Bounds on BeH₃⁵⁺ (regular tetrahedron, R = 1.25 bohr) carried over from other molecules

Two electrons move in the continuum around fixed nuclei: Be, H(1), H(2) and H(3) form a regular tetrahedron of edge R, where R = 1.25. In atomic units Ĥ = h₁ + h₂ + 1/r₁₂, with h = −∇²/2 − 4/r_Be − 1/r_H(1) − 1/r_H(2) − 1/r_H(3). Energies omit the nuclear repulsion, 3·1/1.25 + 3·4/1.25 = 12. The point group is C3v, with Be at (0, 0, 0.44), H(1) at (0.72, 0, −0.58), H(2) at (−0.36, 0.63, −0.58) and H(3) at (−0.36, −0.63, −0.58). How well do certified results for other charges and sizes bound the energy E of its lowest singlet and triplet, with no new integral?

Bounds are rounded outwards (lower ones down, upper ones up), with L/κ and its weighted sum rounded down and the cost of missing charge up. Percentages come from the printed numbers.

Let another molecule have the certified lower bound L, and fit on some of these centres when enlarged κ times. Scaling gives κT − ΣZ/r + 1/r₁₂ ≥ L/κ with its charges Z, where T is the kinetic energy. Averaging over equivalent placings shares those charges out. From a library of solved molecules of comparable charge and size, a linear program picks some, with weights w that use no more repulsion than Ĥ has (Σw ≤ 1), and leave a share t = 1 − Σwκ ≥ 0 of T. If charges totalling z are missing once w is rounded down, they and tT are bounded like a hydrogenic atom, which costs z²/t for singlets and 5z²/(8t) for triplets. Then E is at least Σ wL/κ less that cost. Each row names a molecule, its charges and the centres that it is put on, and κ is the first two centres' distance here over that in the molecule (rounded up if irrational). The linear program is run with molecules of up to two, three and then four centres, and a run is left out if it closes under a tenth of the remaining gap to the direct upper bound below.

singlets of diatomics | L | κ | Z at Be | Z at H(1) | L/κ | w
BeLi⁵⁺ (4, 3) on Be, H(1) | −18.705 | 1.25/1.25 = 1 | 4 | 1 | −18.705 | 1
weighted sum |  | 1 | 4 | 1 | −18.7050 | 1

No charge is missing, so E ≥ −18.7050.

singlets of up to four centres | L | κ | Z at Be | Z at H(1) | L/κ | w
BHeH⁶⁺ (5, 2, 1) on Be, H(1), H(2) | −28.114 | 1.25/1 = 1.25 | 5 | 1 | −22.492 | 0.6
HeH₃³⁺ (2, 1, 1, 1) on Be, H(1), H(2), H(3) | −4.984 | 1.25/3 = 5/12 | 2 | 1 | −11.962 | 0.2
LiH₃⁴⁺ (3, 1, 1, 1) on Be, H(1), H(2), H(3) | −11.401 | 1.25/1.5 = 5/6 | 3 | 1 | −13.682 | 0.2
weighted sum |  | 1 | 4 | 1 | −18.6240 | 1

No charge is missing, so E ≥ −18.6240. From above, the library's best singlet trial function for this shape, that of LiH₃⁴⁺ (3, 1, 1, 1) on Be, H(1), H(2), H(3), with κ = 5/6, has T ≤ 7.029, 1/r₁₂ ≤ 1.509 and Σ1/r ≥ 5.216 at Be and 1.428 at H(1)/H(2)/H(3), so E ≤ 7.029/(5/6)² + (1.509 − 4·5.216 − 3·1.428)/(5/6) ≤ −18.245.

triplets of diatomics | L | κ | Z at Be | Z at H(1) | L/κ | w
BeLi⁵⁺ (4, 3) on Be, H(1) | −17.246 | 1.25/1.25 = 1 | 4 | 1 | −17.246 | 1
weighted sum |  | 1 | 4 | 1 | −17.2460 | 1

No charge is missing, so E ≥ −17.2460.

triplets of up to three centres | L | κ | Z at Be | Z at H(1) | L/κ | w
BeH₂⁴⁺ (4, 1, 1) on Be, H(1), H(2) | −13.018 | 1.25/1.25 = 1 | 4 | 2/3 | −13.018 | 0.5
BeHe₂⁶⁺ (4, 2, 2) on Be, H(1), H(2) | −16.367 | 1.25/1.5 = 5/6 | 4 | 4/3 | −19.641 | 0.3
BeHe₂⁶⁺ (4, 2, 2) on Be, H(1), H(2) | −18.946 | 1.25/1 = 1.25 | 4 | 4/3 | −15.157 | 0.2
weighted sum |  | 1 | 4 | 1 | −15.4327 | 1

No charge is missing, so E ≥ −15.4327.

triplets of up to four centres | L | κ | Z at Be | Z at H(1) | L/κ | w
LiH₃⁴⁺ (3, 1, 1, 1) on Be, H(1), H(2), H(3) | −9.688 | 1.25/1.5 = 5/6 | 3 | 1 | −11.626 | 0.756
BH₃⁶⁺ (5, 1, 1, 1) on Be, H(1), H(2), H(3) | −20.388 | 1.25/1.25 = 1 | 5 | 1 | −20.388 | 0.243
weighted sum |  | 0.873 | 3.483 | 0.999 | −13.7436 | 0.999

With z = 0.517 + 3·0.001 and t = 0.127, E ≥ −13.7436 − 1.3308 = −15.0744. From above, the library's best triplet trial function for this shape, that of LiH₃⁴⁺ (3, 1, 1, 1) on Be, H(1), H(2), H(3), with κ = 5/6, has T ≤ 6.186, 1/r₁₂ ≤ 0.689 and Σ1/r ≥ 3.821 at Be and 1.698 at H(1)/H(2)/H(3), so E ≤ 6.186/(5/6)² + (0.689 − 4·3.821 − 3·1.698)/(5/6) ≤ −14.718.

Solving this system directly shows the losses. In brackets is each bound's distance from the direct upper bound, relative to the ionization energy (the ion's ground energy, from a separate trial function, less this level's upper bound: −10.423 + 18.523 = 8.100 for ¹A₁, −10.423 + 14.824 = 4.401 for ³A₁):

spin | direct enclosure | direct, without electron repulsion | carried lower bounds | carried upper bound
singlet | [−18.5237422, −18.5237153] | −20.848 (29%) | −18.7050 (2.2%), −18.6240 (1.2%) | −18.245 (3.4%)
triplet | [−14.824319, −14.824073] | −15.718 (20%) | −17.2460 (55%), −15.4327 (14%), −15.0744 (5.7%) | −14.718 (2.4%)

The carried bounds alone put the triplet at least 3.1706 above the singlet.